Lowest energy at 4 flux quanta per cell in a hexagonal lattice with plane group p6mm

A spinless charge in the infinite plane has H = (−i∇ − A)² + V, with

V = −0.1 C₁ + 0.1 C₂ + 0.05 C₃
C₁ = cos(2x − y) + cos(x − 2y) + cos(x + y)
C₂ = cos 2x + cos 2y + cos(2x − 2y)
C₃ = cos(3x − 2y) + cos(3x − y) + cos(2x − 3y) + cos(2x + y) + cos(x − 3y) + cos(x + 2y)

The coordinates are the phases bᵢ·r of the cell's reciprocal basis, so ∇² = ∂x² + ∂x∂y + ∂y², with energies in units of ħ²b₁²/2m. Reciprocal vectors G = (h, j) have integer entries, and |G|² = h² + hj + j². Lengths are in units of 1/b₁. The field B = curl A is uniform, and B times the cell's area is 2π × 4. Bound the bottom E₀ of the spectrum.

Bounds are rounded outwards (lower ones down, upper ones up) unless marked ≈, and the factors exp(−X/2) and √(1 − exp(−X)) below are rounded up. Percentages come from the printed numbers.

The cell's area is 4π²/√0.75, so B ≈ 0.5513289, and without V the Landau levels are (2n + 1)B. Term by term V ≥ −(0.1×3 + 0.1×3 + 0.05×6) = −0.9, and subdividing the cell proves V ≥ v = −0.601. Hence E₀ ≥ B + v ≥ −0.0497. By the diamagnetic inequality, E₀ is also at least its value with no field, which plane waves put above −0.0103. To mix the two, let K = (−i∇ − A)² ≥ B and write H = 0.8K + (0.2K + V). The bracket is at least the bottom of −0.2∇² + V, which plane waves put above −0.0688. So E₀ ≥ 0.8B − 0.0688 ≥ 0.3722, better than either.

Let P project on the lowest Landau level. It turns a wave exp(iG·r) into exp(−X/2) times a unitary, with X = |G|²/2B. These are the waves of V and V²:

wave | G² | sum of coefficients' sizes ≤ | X | exp(−X/2) ≤
C₁ | 3 | 3 | 2.72 | 0.257
C₂ | 4 | 3 | 3.628 | 0.164
C₃ | 7 | 6 | 6.35 | 0.042
C₄ = cos x + cos y + cos(x − y) | 1 | 3 | 0.907 | 0.636
C₅ = cos 3x + cos 3y + cos(3x − 3y) | 9 | 3 | 8.16 | 0.017
C₆ = cos(4x − 2y) + cos(2x − 4y) + cos(2x + 2y) | 12 | 3 | 10.9 | 0.005
C₇ = cos(4x − 3y) + cos(4x − y) + cos(3x − 4y) + cos(3x + y) + cos(x − 4y) + cos(x + 3y) | 13 | 6 | 11.8 | 0.003
C₈ = cos 4x + cos 4y + cos(4x − 4y) | 16 | 3 | 14.5 | 0.001
C₁₀ = cos(5x − 4y) + cos(5x − y) + cos(4x − 5y) + cos(4x + y) + cos(x − 5y) + cos(x + 4y) | 21 | 6 | 19.0 | 0.001
C₁₁ = cos 5x + cos 5y + cos(5x − 5y) | 25 | 3 | 22.7 | 0.001
C₁₂ = cos(6x − 3y) + cos(3x − 6y) + cos(3x + 3y) | 27 | 3 | 24.5 | 0.001
C₁₃ = cos(6x − 4y) + cos(6x − 2y) + cos(4x − 6y) + cos(4x + 2y) + cos(2x − 6y) + cos(2x + 4y) | 28 | 6 | 25.4 | 0.001

So ‖PVP‖ ≤ 0.3×0.257 + 0.3×0.164 + 0.3×0.042 = 0.1389. Each wave leaks out of the level with amplitude √(1 − exp(−X)), so the squared coupling to higher levels is at most (0.3×0.967 + 0.3×0.987 + 0.3×1)² ≤ 0.7854. It's also at most ‖PV²P‖, and
V² = 0.0375 + 0.0225 C₁ − 0.0125 C₃ − 0.0175 C₄ + 0.02 C₅ + 0.0175 C₆ − 0.01 C₇ − 0.0025 C₈ + 0.0075 C₁₀ + 0.0025 C₁₁ + 0.0025 C₁₂ + 0.00125 C₁₃
makes that at most 0.0375 + 0.0675×0.257 + 0.075×0.042 + 0.0525×0.636 + 0.06×0.017 + 0.0525×0.005 + 0.06×0.003 + 0.0075×0.001 + 0.045×0.001 + 0.0075×0.001 + 0.0075×0.001 + 0.0075×0.001 ≤ 0.0930. The two blocks of H are at least B − 0.1389 ≥ 0.41242 and 3B + v ≥ 1.05298. The 2×2 matrix with that diagonal and squared coupling 0.093 gives E₀ ≥ 0.2904, which is no improvement. From above, the level's Gaussian state damps each wave by exp(−X). Centred at (2/3, 4/3)π, where C₁ ≈ 3.00, C₂ ≈ −1.50 and C₃ ≈ −3.00, it gives E₀ ≤ 0.5274.

The unitaries for (1, 0) and (0, 1) commute up to exp(±2πi × 1/4), so they reduce to 4×4 clock and shift matrices, times phases exp(iθ₁) and exp(iθ₂). Now let P keep N levels. At each θ, Ritz's method gives an upper bound. Any E < (2N + 1)B + v is a lower one if no eigenvalue falls below it on subtracting [PV²P − (PVP)²]/[(2N + 1)B + v − E] (Schur). The best state's energy is stationary in θ, so a grid of half-spacing δ misses it by at most ½Σ|V(G)|(|h| + |j|)²δ² ≈ 4.80δ², an allowance that the lower bounds include.

N | (2N + 1)B + v | E₀ ≥ | E₀ ≤ | width/(B − E₀) | allowance for θ | time
1 | 1.05 | 0.4258 | 0.5025 | 127% | 0.0010 | 0.4 s
2 | 2.16 | 0.4782 | 0.4986 | 34% | 0.00011 | 1.8 s
4 | 4.36 | 0.4889 | 0.4941 | 8.6% | 0.00011 | 2.3 s
8 | 8.77 | 0.49096 | 0.49111 | 0.25% | 1.3×10⁻⁵ | 4.6 s
20 | 22.00 | 0.491003 | 0.491016 | 0.022% | 1.3×10⁻⁵ | 23 s

So 0.491003 ≤ E₀ ≤ 0.491016, and the lattice lowers the energy by between 0.060312 and 0.060326. The lowest level's upper bound alone finds 81% of the proved 0.060312. At other fields:

flux quanta | B | E₀ | B − E₀
0 | 0 | [−0.0103, −0.0102] | [0.0102, 0.0103]
2 | 0.27566 | [0.2459, 0.2501] | [0.0255, 0.0298]
4 | 0.5513289 | [0.491003, 0.491016] | [0.060312, 0.060326]
8 | 1.10266 | [0.9668, 0.9672] | [0.1354, 0.1359]